Casimir bounds for Fe₁₄ as a 14-site fragment of the face-centred cubic lattice

All 14 sites are Fe³⁺ (s = 5/2). H = Σ J Sᵢ·Sⱼ over 30 bonds (model values, cm⁻¹):
J = 30 on 1–2, 1–3, 2–3, 5–6, 5–7, 6–7, 8–9, 8–10, 9–10, 12–13, 12–14, 13–14
J = 20 on 1–4, 2–4, 3–4, 4–5, 4–6, 4–7, 5–8, 5–9, 6–8, 6–10, 7–9, 7–10, 8–11, 9–11, 10–11, 11–12, 11–13, 11–14
Bound E₀, the lowest of its 7.8×10¹⁰ energies, by splitting H into solvable pieces.

Bounds are rounded outwards (lower ones down, upper ones up). Gaps, the slack and its shares come from the printed numbers.

If H is a sum of pieces, E₀ is at least the sum of their lowest eigenvalues. S(A) sums the spins on the sites A, so S(A)² = Σ s(s+1) + 2Σ Sᵢ·Sⱼ. Two such spins of sizes a and b, coupled to c (written a ⊗ b → c), have S(A)·S(B) = [c(c+1) − a(a+1) − b(b+1)]/2. Images are under the 432 symmetries generated by (6 7)(8 9), (5 6)(9 10), (2 3), (13 14), (12 13), (1 2) and (1 12)(2 13)(3 14)(4 11)(5 8)(6 9)(7 10).

Minimizing each bond, E₀ ≥ −12×30×(5/2)×(5/2 + 1) − 18×20×(5/2)×(5/2 + 1) = −6300. That would need S₄·S(1,2,3,5,6,7) = −6×8.75 = −52.5, below its minimum −40.

A star is a site with some of its neighbours. A linear program shares the couplings among stars:
  5 S₄·S(1,2,3,5,6,7) ≥ −5×(5/2)×(15 + 1) = −200; likewise S₁₁·S(8,9,10,12,13,14)
  10 S₅·S(4,6,7,8,9) ≥ −10×(5/2)×(25/2 + 1) = −337.5 [6 images]
  15 S₁·S(2,3,4) ≥ −15×(5/2)×(15/2 + 1) = −318.75 [6 images]
  5 S₅·S(4,6,7) ≥ −5×(5/2)×(15/2 + 1) = −106.25 [6 images]
Pairs in several pieces get their full J: 2×15 = 30 on 1–2; 15 + 5 = 20 on 1–4; 10 + 2×5 = 20 on 4–5; 2×10 + 2×5 = 30 on 5–6; 2×10 = 20 on 5–8 (and pairs equivalent by symmetry). So E₀ ≥ −2×200 − 6×337.5 − 6×318.75 − 6×106.25 = −4975. No weights do better: ⟨Sᵢ·Sⱼ⟩ = −85/12 on 1–2, 1–4; −6.25 on 4–5, 5–8; −7.5 on 5–6 (and images) obeys all such inequalities at this energy. But it makes S(1,2,3,4)² = 35 + 2×(−6×85/12) = −50, below its minimum 0.

Adding triangles and tetrahedra:
  10 S(1,2,3,4)² ≥ 0; likewise S(11,12,13,14)²
  10 S(4,5,6,7)² ≥ 0; likewise S(8,9,10,11)²
  5 S(1,2,3)² ≥ 5×(1/2)×(3/2) = 3.75; likewise S(12,13,14)²
  5 S(5,6,8)² ≥ 5×(1/2)×(3/2) = 3.75; likewise S(5,7,9)², S(5,8,9)², S(6,7,10)², S(6,8,10)² and S(7,9,10)²
Pairs in several pieces get their full J: 20 + 10 = 30 on 1–2, 5–6; 2×10 = 20 on 5–8 (and pairs equivalent by symmetry). Subtract the squares' s(s+1) terms, 280×8.75 = 2450. So E₀ ≥ 2×3.75 + 6×3.75 − 2450 = −2420. Bicliques such as S(5,10)·S(6,7,8,9) gain nothing.

S(A)², S(B)² and S(A)·S(B) commute, so mixed pieces are solvable too, bonded or not:
  8 S₅·S(4,6,7,8,9) + 1.55 S(4,6,7,8,9)² is least at 5/2 ⊗ 11/2 → 3: 8×(−16.25) + 1.55×35.75 = −74.5875 [6 images]
  0.4 S₅·S(6,7,8,9) + 0.1 S(6,7,8,9)² is least at 5/2 ⊗ 5 → 5/2: 0.4×(−15) + 0.1×30 = −3 [6 images]
  −3.1 S(5,6)·S(9,10,11) + 1.15 S(5,6)² + 1.45 S(9,10,11)² is least at 5 ⊗ 9/2 → 19/2: −3.1×22.5 + 1.15×30 + 1.45×24.75 = 0.6375 [6 images]
  20 S₄·S(1,2,3) + 15 S(1,2,3)² is least at 5/2 ⊗ 3/2 → 1: 20×(−5.25) + 15×3.75 = −48.75 [2 images]
  0.7 S(5,8)·S(6,9) + 0.7 S(5,8)² − 0.2 S(6,9)² is least at 3 ⊗ 5 → 2: 0.7×(−18) + 0.7×12 − 0.2×30 = −10.2 [6 images]
Pairs in several pieces get their full J: 8 + 2×3.1 + 2×2.9 = 20 on 4–5; 2×3.1 − 2×3.1 = 0 on 4–8; 2×8 + 2×3.1 + 2.9 + 2.3 + 2×0.7 + 2×0.4 + 2×0.2 = 30 on 5–6; 2×8 + 2×3.1 + 1.4 + 2×0.7 + 2×0.4 + 2×0.2 − 2×3.1 = 20 on 5–8; 4×3.1 + 4×0.2 − 2×0.4 − 4×3.1 = 0 on 5–10 (and pairs equivalent by symmetry). Subtract the squares' s(s+1) terms, 184.8×8.75 = 1617. So E₀ ≥ −6×74.5875 − 6×3 + 6×0.6375 − 2×48.75 − 6×10.2 − 1617 = −2237.4.

Any state's mean energy bounds E₀ from above. A collinear state with 2, 4, 7, 8, 11, 12 down frustrates 1–3, 2–4, 4–7, 5–6, 5–9, 6–10, 8–11, 9–10, 11–12, 13–14 and gives −8×187.5 − 12×125 + 6×125 + 4×187.5 = −1500. In a coupled state Sᵢ acts as gᵢS(A) (projection theorem), with g = 1 at first. Joining A to B adds the energy K times the product S(A)·S(B), where K = Σ J gᵢgⱼ over the bonds between them:
  Align S(5,10) to 5: g = 1/2.
  Align S(6,9) to 5: g = 1/2.
  S₂ with S₃, 5/2 ⊗ 5/2 → 1: product (2 − 8.75 − 8.75)/2 = −7.75, K = 30, energy −232.5; g scales by 1/2 and 1/2.
  S₁₃ with S₁₄, 5/2 ⊗ 5/2 → 1: product (2 − 8.75 − 8.75)/2 = −7.75, K = 30, energy −232.5; g scales by 1/2 and 1/2.
  S₁ with S(2,3), 5/2 ⊗ 1 → 3/2: product (3.75 − 8.75 − 2)/2 = −3.5, K = 2×30×(1/2) = 30, energy −105; g scales by (8.75 − 3.5)/3.75 = 7/5 and −2/5.
  S(1,2,3) with S₄, 3/2 ⊗ 5/2 → 1: product (2 − 3.75 − 8.75)/2 = −5.25, K = 20×(7/5) + 2×20×(−1/5) = 20, energy −105; g scales by (3.75 − 5.25)/2 = −3/4 and 7/4.
  S₁₂ with S(13,14), 5/2 ⊗ 1 → 3/2: product (3.75 − 8.75 − 2)/2 = −3.5, K = 2×30×(1/2) = 30, energy −105; g scales by (8.75 − 3.5)/3.75 = 7/5 and −2/5.
  S₁₁ with S(12,13,14), 5/2 ⊗ 3/2 → 1: product (2 − 8.75 − 3.75)/2 = −5.25, K = 20×(7/5) + 2×20×(−1/5) = 20, energy −105; g scales by (8.75 − 5.25)/2 = 7/4 and −3/4.
  S₈ with S(11,12,13,14), 5/2 ⊗ 1 → 3/2: product (3.75 − 8.75 − 2)/2 = −3.5, K = 20×(7/4) = 35, energy −122.5; g scales by (8.75 − 3.5)/3.75 = 7/5 and −2/5.
  S(1,2,3,4) with S₇, 1 ⊗ 5/2 → 3/2: product (3.75 − 2 − 8.75)/2 = −3.5, K = 20×(7/4) = 35, energy −122.5; g scales by (2 − 3.5)/3.75 = −2/5 and 7/5.
  S(1,2,3,4,7) with S(8,11,12,13,14), 3/2 ⊗ 3/2 → 3: product (12 − 3.75 − 3.75)/2 = 2.25, K = 0, energy 0; g scales by 1/2 and 1/2.
  S(1,2,3,4,7,8,11,12,13,14) with S(5,10), 3 ⊗ 5 → 5: product (30 − 12 − 30)/2 = −6, K = 2×20×(−7/20)×(1/2) + 2×30×(1/2)×(7/10) + 2×20×(1/2)×(7/10) = 28, energy −168; g scales by (12 − 6)/30 = 1/5 and 4/5.
  S(1…5,7,8,10…14) with S(6,9), 5 ⊗ 5 → 0: product (0 − 30 − 30)/2 = −30, K = 2×20×(−7/100)×(1/2) + 2×30×(2/5)×(1/2) + 2×20×(2/5)×(1/2) + 2×30×(7/50)×(1/2) + 2×20×(7/50)×(1/2) = 25.6, energy −768.
So E₀ ≤ −2×232.5 − 4×105 − 2×122.5 − 168 − 768 = −2066, with S = 0.

method | certified E₀ | relative gap to −2110.9
30 bonds | ≥ −6300.0 | 198%
+ 294 stars | ≥ −4975.0 | 136%
+ 26 triangles and tetrahedra | ≥ −2420.0 | 15%
+ 54 bicliques | ≥ −2420.0 | 15%
26 pieces as above | ≥ −2237.4 | 6.0%
best mixed pieces found on pairs, ≤ 6 connected sites, stars or bicliques (<0.1 s) | ≥ −2235.0 | 5.9%
SDP, ⟨O†O⟩ ≥ 0 for O linear in the spins (12 moments, <0.1 s) | ≥ −2366.7 | 12%
SDP, O quadratic (201 moments, 0.2 s) | ≥ −2137.5 | 1.3%
collinear | ≤ −1500.0 | 29%
coupled | ≤ −2066.0 | 2.1%
matrix-product state (80 multiplets kept, S = 0, 5 s) | ≤ −2110.9 | 0

Uncertified ⟨Sᵢ·Sⱼ⟩, averaged over images, in the matrix-product state (coupled state in brackets): −3.75 (−3.75) on 1–2, −1.70 (−1.75) on 1–4, −1.86 (−1.34) on 4–5, −3.15 (−3.40) on 5–6, −3.68 (−3.40) on 5–8. The last split's slack, −2110.9 + 2237.4 = 126.5, divides among its pieces by how far their means in that state (from unrounded correlations) exceed their minima:
piece | mean | minimum | share with images
−3.1 S(5,6)·S(9,10,11) + 1.15 S(5,6)² + 1.45 S(9,10,11)² | 12.7 | 0.6375 | 57%
8 S₅·S(4,6,7,8,9) + 1.55 S(4,6,7,8,9)² | −69.1 | −74.5875 | 26%
0.7 S(5,8)·S(6,9) + 0.7 S(5,8)² − 0.2 S(6,9)² | −8.1 | −10.2 | 10%
20 S₄·S(1,2,3) + 15 S(1,2,3)² | −45.9 | −48.75 | 5%
0.4 S₅·S(6,7,8,9) + 0.1 S(6,7,8,9)² | −2.56 | −3 | 2%